A particle in a floor plan of 14 rectangles

· A · · ·
· B C D ·
E F G H ·
I J K L M
· · N · ·

The columns are 4, 2, 2, 1 and 2 wide, and the rows, from the top, 3, 1, 4, 3 and 3 high. Bound the lowest eigenvalue λ of the continuum −∇² in the lettered region, with ψ = 0 on its walls. Which shared edges matter most to the lower bound?

Bounds are rounded outwards (lower ones down, upper ones up). Gaps and losses come from the printed bounds.

Enlarging the region lowers λ, so the enclosing 11×14 box gives λ ≥ π²(1/121 + 1/196) ≥ 0.1319. Rounding it into a disc of the same area 86 also lowers it (Faber–Krahn), so λ ≥ 2.4048²π/86 ≥ 0.2112. Along a wall-to-wall chord of length ℓ, the kinetic energy is at least π²/ℓ² per unit probability. Summed over the axis-parallel chords through a point, 1/ℓ² is 1/121 + 1/121 = 2/121 in J and K; 1/121 + 1/81 = 202/9801 in F and G; 1/121 + 1/64 = 185/7744 in L; 1/81 + 1/64 = 145/5184 in H; 1/121 + 1/49 = 170/5929 in I; 1/81 + 1/49 = 130/3969 in E; and no less in A, B, C, D, M and N. So λ ≥ 2π²/121 ≥ 0.1631.

The inscribed 9×7 rectangle EFGHIJKL gives λ ≤ 130π²/3969 ≤ 0.3233. A better trial state mixes the normalized ground states of two rectangles, each extended by zero: u₁ on EFGHIJKL (9×7, level 0.3233) and u₂ on BCDFGHJKL (5×8, level 0.5490). Where they overlap, (∫uᵢuⱼ, ∫∇uᵢ·∇uⱼ) is (0.657, 0.182) for u₁u₂. These are rounded to the safe side, and ψ = 10u₁ + u₂ has ∫ψ² ≥ 114.14 and ∫|∇ψ|² ≤ 36.519, so λ ≤ 0.3200.

Hersch's method gives each shared edge its own number p, and adds p∫ψ² over that edge to the energy on one side and −p∫ψ² on the other, which changes nothing in total. Each rectangle then separates into intervals with these Robin coefficients at their ends (∞ at walls), and λ is at least the lowest rectangle's level. The table gives each interval's two coefficients and its ground state, with rounded constants and coordinates measured within the rectangle, and adds up the exact levels, each rounded down.

rectangle | x ends: ground state | y ends: ground state | level ≥
A | (∞, ∞): sin(πx/2) | (−1.48, ∞): sinh(1.48(3−y)) | 2.4674 − 2.1892 = 0.2782
B | (∞, 0.51): sin(1.02x) | (−0.95, 1.48): sinh(0.866(1−y) + 0.67) | 1.0356 − 0.7498 = 0.2858
C | (−0.51, 1.07): sinh(0.443(2−x) + 0.44) | (−0.83, ∞): sin(0.702(1−y)) | −0.1961 + 0.4929 = 0.2968
D | (−1.07, ∞): sinh(0.461(1−x)) | (−0.83, ∞): sin(0.702(1−y)) | −0.2130 + 0.4929 = 0.2799
E | (∞, −0.16): sin(0.251x) | (0.14, ∞): sin(0.466(4−y)) | 0.0628 + 0.2168 = 0.2796
F | (0.16, 0.15): cos(0.384x − 0.39) | (0.1, 0.95): sin(0.367(4−y) + 0.37) | 0.1472 + 0.1347 = 0.2819
G | (−0.15, 0.89): sin(0.395(2−x) + 0.42) | (0.08, 0.83): sin(0.349(4−y) + 0.40) | 0.1560 + 0.1220 = 0.2780
H | (−0.89, ∞): sin(0.568(1−x)) | (−0.24, 0.83): sinh(0.171(4−y) + 0.21) | 0.3228 − 0.0294 = 0.2934
I | (∞, −0.08): sin(0.334x) | (∞, −0.14): sin(0.415y) | 0.1114 + 0.1723 = 0.2837
J | (0.08, 0.08): cos(0.279x − 0.28) | (∞, −0.1): sin(0.451y) | 0.0779 + 0.2032 = 0.2811
K | (−0.08, 0.56): cos(0.383x + 0.21) | (1.48, −0.08): sin(0.371y + 0.25) | 0.1464 + 0.1375 = 0.2839
L | (−0.56, 0.95): sinh(0.355(1−x) + 0.39) | (∞, 0.24): sin(0.643y) | −0.1258 + 0.4130 = 0.2872
M | (−0.95, ∞): sinh(0.899(2−x)) | (∞, ∞): sin(πy/3) | −0.8089 + 1.0966 = 0.2877
N | (∞, ∞): sin(πx/2) | (∞, −1.48): sinh(1.48y) | 2.4674 − 2.1892 = 0.2782

Hence λ ≥ 0.2780, set by G. Subdividing tightens this. Each row below uses the optimal p on its grid for the lower bound, and Rayleigh–Ritz with piecewise biquadratic functions for the upper one. Graded parts grow as 1:3:5:… from both ends.

parts per side | numbers p | functions | lower | upper | gap/upper | time
1 | 18 | 37 | 0.2814 | 0.2954 | 4.7% | 7 ms
2 equal | 92 | 185 | 0.2849 | 0.2927 | 2.7% | 20 ms
4 equal | 408 | 817 | 0.2880 | 0.2919 | 1.3% | 40 ms
8 equal | 1712 | 3425 | 0.2898 | 0.2916 | 0.62% | 0.2 s
8 graded | 1712 | 3425 | 0.29059 | 0.29139 | 0.27% | 0.2 s
16 graded | 7008 | 14017 | 0.29112 | 0.29135 | 0.079% | 0.7 s

The certificate's 0.2780 closes 83% of the gap between Faber–Krahn's 0.2112 and the upper bound 0.29135.

The undivided rectangles give 0.2814 with optimal p. Here one edge at a time is held at p = 0, a plain Neumann cut, and the others are re-optimized.

edge | size of its best p | λ ≥ | loss
G–H | 0.89 | 0.2231 | 0.0583
B–F | 0.95 | 0.2469 | 0.0345
K–L | 0.56 | 0.2601 | 0.0213
E–F | 0.16 | 0.2617 | 0.0197
K–N | 1.48 | 0.2622 | 0.0192
F–G | 0.15 | 0.2645 | 0.0169
C–G | 0.83 | 0.2648 | 0.0166
L–M | 0.95 | 0.2697 | 0.0117
E–I | 0.14 | 0.2738 | 0.0076
A–B | 1.48 | 0.2761 | 0.0053
F–J | 0.10 | 0.2775 | 0.0039
I–J | 0.09 | 0.2796 | 0.0018
B–C | 0.51 | 0.2797 | 0.0017
J–K | 0.08 | 0.2797 | 0.0017

No other edge costs more than the last row. The largest p, 1.48 at A–B (tied with one other), isn't the most needed: its two rectangles hold 0.4% of the best trial state, and those of G–H hold 17%.